The octupole polarizability of a harmonic well with a repulsive 1/r² core, in two dimensions

One particle moves in the 2D continuum with H = −½∇² + V and V = 18/r² + r²/2. The positive function ψ = r⁶ exp(−r²/2) solves Hψ = Eψ with E = 7, and so is the ground state. For W = r³ cos 3φ, bound α = 2⟨Wψ|(H − E)⁻¹|Wψ⟩/⟨ψ|ψ⟩ from both sides, using only averages in ψ. Bounds are rounded outwards. Widths are taken from the printed bounds; other table entries, intermediate steps and diagnostics use unrounded values.

As an exception, percentages come from the printed numbers.

The density ψ² has ⟨r⁴⟩ = 56, ⟨r⁶⟩ = 504 and ⟨r⁸⟩ = 5040. With u = rψ′/ψ, ⟨u²r⁴⟩ = 1008, ⟨u²r⁶⟩ = 13104 and ⟨u²r⁸⟩ = 181440, and by parts ⟨2urᵏ⟩ = −(k + 2)⟨rᵏ⟩. The angular factor Y = cos 3φ has mean square 1/2, and −r²∇²Y = 9Y.

For a trial response Fψ, the energy above E is ½⟨|∇F|²⟩, so Hylleraas's principle reads α ≥ ⟨4FW − |∇F|²⟩. With F = f(r)Y this is (1/2)⟨4fr³ − f′² − 9f²/r²⟩. The best multiple of r³ gives Kirkwood's α ≥ (1/2)×1008²/1008 = 504. Adding r⁵ gives the matrix [1008, 12096; 12096, 171360] and source v = (1008, 10080), so f = 25r³/13 − r⁵/13 and α ≥ (1/2)×(15120/13) = 7560/13 ≈ 581.53.

From above, take any flow J that carries the induced charge, −∇·(ψ²J) = 2ψ²W. Then ⟨4FW − |∇F|²⟩ = ⟨|J|² − |J − ∇F|²⟩, so α ≤ ⟨|J|²⟩ (Thomson's principle), with no need for a gap. For J = aY r̂ + br∇Y, any a(r) fixes 9b = 2r⁴ + ra′ + (1 + 2u)a, and α ≤ (1/2)⟨a² + 9b²⟩. A purely angular flow gives α ≤ (2/9)⟨r⁸⟩ = 1120. For a = cr², the bound is (1/18)[20160 − 2×5040c + Bc²], with B = 4×1008 − 18×56 = 3024. At c = 5/3 it is α ≤ 1960/3 ≈ 653.4. Two terms have B = [3024, 32256; 32256, 393120] and the source 5v, so a = 175r²/73 − 5r⁴/73 and α ≤ 46760/73 ≈ 640.55.

With n terms on each side (powers 3, 5, 7, 9, … in f, and one lower in a):
n | ms | α ≥ | α ≤ | width/α
1 | 0.8 | 504 | 654 | 24%
2 | 2 | 581 | 641 | 9.4%
3 | 3 | 611 | 638 | 4.3%
4 | 6 | 623 | 636 | 2.0%
6 | 15 | 632.0 | 635.3 | 0.52%
8 | 28 | 634.0 | 635.2 | 0.19%
12 | 77 | 634.89 | 635.08 | 0.030%

Before rounding, the width is exactly ⟨|J − ∇F|²⟩. The flow accounts for 13% of it at n = 1 and 10% at n = 2. Kirkwood's value, 504, is 21% too low. Read backwards with the last row, Unsöld's α ≤ 2⟨W²⟩/Δ limits the gap Δ from E to this channel's spectrum to at most 0.7939.